Certified bond orders and charges of the dianion of bicyclo[3.1.0]hexatriene in the Pariser–Parr–Pople model

The neutral parent is C₆H₄, with the SMILES C1=CC2=CC2=C1. Its six carbons, numbered in that order, have one π orbital each, and the seven bonds are 1–2–3–4–5–6, 1–6 and 3–5. The Hamiltonian is H = −t Σ hᵢⱼ + U Σ nᵢ↑nᵢ↓ + Σ Vᵢⱼ(nᵢ − 1)(nⱼ − 1), where hᵢⱼ = Σσ (c†ᵢσ cⱼσ + h.c.) hops along a bond. Here t = 2.4 eV and U = 11.26 eV. The geometry is idealized as flat, with bonds of 1.4 Å and regular rings. The last sum has each pair of atoms once. At r Å apart, Vᵢⱼ is Ohno's form U/√(1 + (Ur/14.4)²) rounded to 0.01 eV, which at the shortest distances gives 7.59 eV at 1.40 Å, 5.54 eV at 2.265 Å and 4.70 eV at 2.785 Å.

Consider the lowest state of this finite lattice model with eight π electrons and total spin S = Sᶻ = 0, or the equal mixture if there are several. We bound its expectation values of 11 local operators X, such as h₂₃, n₄, n₃↑n₃↓ and S₂·S₃. A bond's order is ⟨hᵢⱼ⟩/2.

Bounds are rounded outwards (lower ones down, upper ones up, after a tiny safety margin that can shift even round values). Ratios and percentages come from the printed numbers.

The Hückel levels are −5.852, −2.733, −1.483, 1.969, 3.883 and 4.216 eV, so eight free electrons close a shell below a gap of 1.914 eV. Atom by atom, the frontier orbitals are (0.45, −0.19, −0.30, 0.74, −0.30, −0.19) at 1.969 eV and (0, 0.37, −0.60, 0, 0.60, −0.37) at 3.883 eV. A numerical eigenvector of spin 0 over 225 determinants shows that the lowest singlet has ⟨H⟩ ≤ 13.5835 eV, against 14.2822 eV for the best determinant found, a correlation energy of 0.6987 eV. So that singlet's ⟨X⟩ lies between the least and greatest values over all moments that obey its ceiling on ⟨H⟩, make ⟨A†B⟩ a positive semidefinite matrix, and have ⟨A†Z⟩ = 0 for Z = Σnᵢ − 8 and the total Sᶻ and S⁺. They are also invariant under spin rotations and the symmetry (2↔6, 3↔5). A and B run over 1, cᵢσ, nᵢ, nᵢ↑nᵢ↓, cᵢ↑cᵢ↓ and the spins Sᵢ and the families below, together with adjoints, spin-rotated images and i ↔ j.

level | added | moments | ⟨H⟩ ≥ | room under the ceiling | room/correlation energy | seconds for all X
1 | nᵢ↓cᵢ↑ on the 6 atoms | 94 | 11.4585 | 2.1250 | 304% | 2.1
2 | c†c and cc on all 15 pairs (the D, Q and G conditions); Sᶻᵢcⱼ↑ + S⁻ᵢcⱼ↓ on the 7 bonds | 334 | 13.5317 | 0.0518 | 7.4% | 13
3 | nᵢcⱼ↑ on the 7 bonds; c†ⱼ↓cᵢ↑cᵢ↓ on the 7 bonds; Sᶻᵢcₖ↑ + S⁻ᵢcₖ↓ on the 7 pairs i, k two bonds apart | 768 | 13.5494 | 0.0341 | 4.9% | 48
4 | stationarity conditions, ⟨[H, A†B]⟩ = 0, true of any eigenstate, for A and B of the form cᵢ↑ or nᵢ↓cᵢ↑ | 783 | 13.5497 | 0.0338 | 4.8% | 51

Each end of each interval on ⟨X⟩ has its own verified certificate.

X | free electrons | level 1 | level 2 | level 3 | level 4 | symmetry-averaged trial state
h₁₂ | 1.000 | [0.29, 1.41] | [0.828, 1.019] | [0.845, 1.001] | [0.885, 0.959] | 0.925
h₂₃ | 1.437 | [0.44, 1.82] | [1.25, 1.46] | [1.278, 1.445] | [1.329, 1.392] | 1.374
h₃₄ | 0.382 | [−0.15, 1.12] | [0.319, 0.517] | [0.340, 0.502] | [0.384, 0.464] | 0.419
h₃₅ | 1.112 | [−0.34, 1.86] | [0.90, 1.23] | [0.931, 1.193] | [1.017, 1.108] | 1.069
h₂₃ − h₃₄ | 1.055 | [−0.34, 1.64] | [0.81, 1.07] | [0.839, 1.044] | [0.886, 0.988] | 0.955
n₃ | 1.109 | [0.70, 1.51] | [0.979, 1.096] | [0.9884, 1.0830] | [1.0251, 1.0469] | 1.0326
n₄ | 1.783 | [1.02, 2.01] | [1.693, 1.867] | [1.711, 1.853] | [1.747, 1.819] | 1.790
n₃↑n₃↓ | 0.307 | [0.02, 0.58] | [0.183, 0.261] | [0.1913, 0.2542] | [0.2129, 0.2352] | 0.2224
n₄↑n₄↓ | 0.794 | [0.07, 1.01] | [0.694, 0.867] | [0.712, 0.853] | [0.748, 0.822] | 0.792
S₂·S₃ | −0.194 | [−0.60, 0.60] | [−0.294, −0.202] | [−0.285, −0.210] | [−0.262, −0.229] | −0.248
S₃·S₄ | −0.014 | [−0.61, 0.52] | [−0.019, 0.013] | [−0.0139, 0.0081] | [−0.0125, 0.0072] | −0.0014

Level 1 proves that atom 4 has a negative π charge. Level 2 proves that bond 2–3 has a higher order than 3–4, that the interaction lowers ⟨n₃↑n₃↓⟩ and that the interaction lowers ⟨S₂·S₃⟩. Level 4 proves that atom 3 has a negative π charge. Subtracting level 4's intervals of h₂₃ and h₃₄ would give [0.865, 1.008], 1.40 times as wide as bounding the difference itself. Stationarity narrows the intervals by 10% for S₃·S₄ up to 77% for n₃.

A worse trial state raises the ceiling. At level 3 the interval for h₃₄ then grows like this:

ceiling raised by | room | interval | width/√room
0 | 0.0341 | [0.340, 0.502] | 0.88
0.03 | 0.0641 | [0.309, 0.531] | 0.88
0.1 | 0.1341 | [0.259, 0.578] | 0.87
0.5 | 0.5341 | [0.101, 0.719] | 0.85

From the first row to the third, the width goes as the room to the power 0.49, near the ½ expected if the least energy at fixed ⟨X⟩ is quadratic in ⟨X⟩.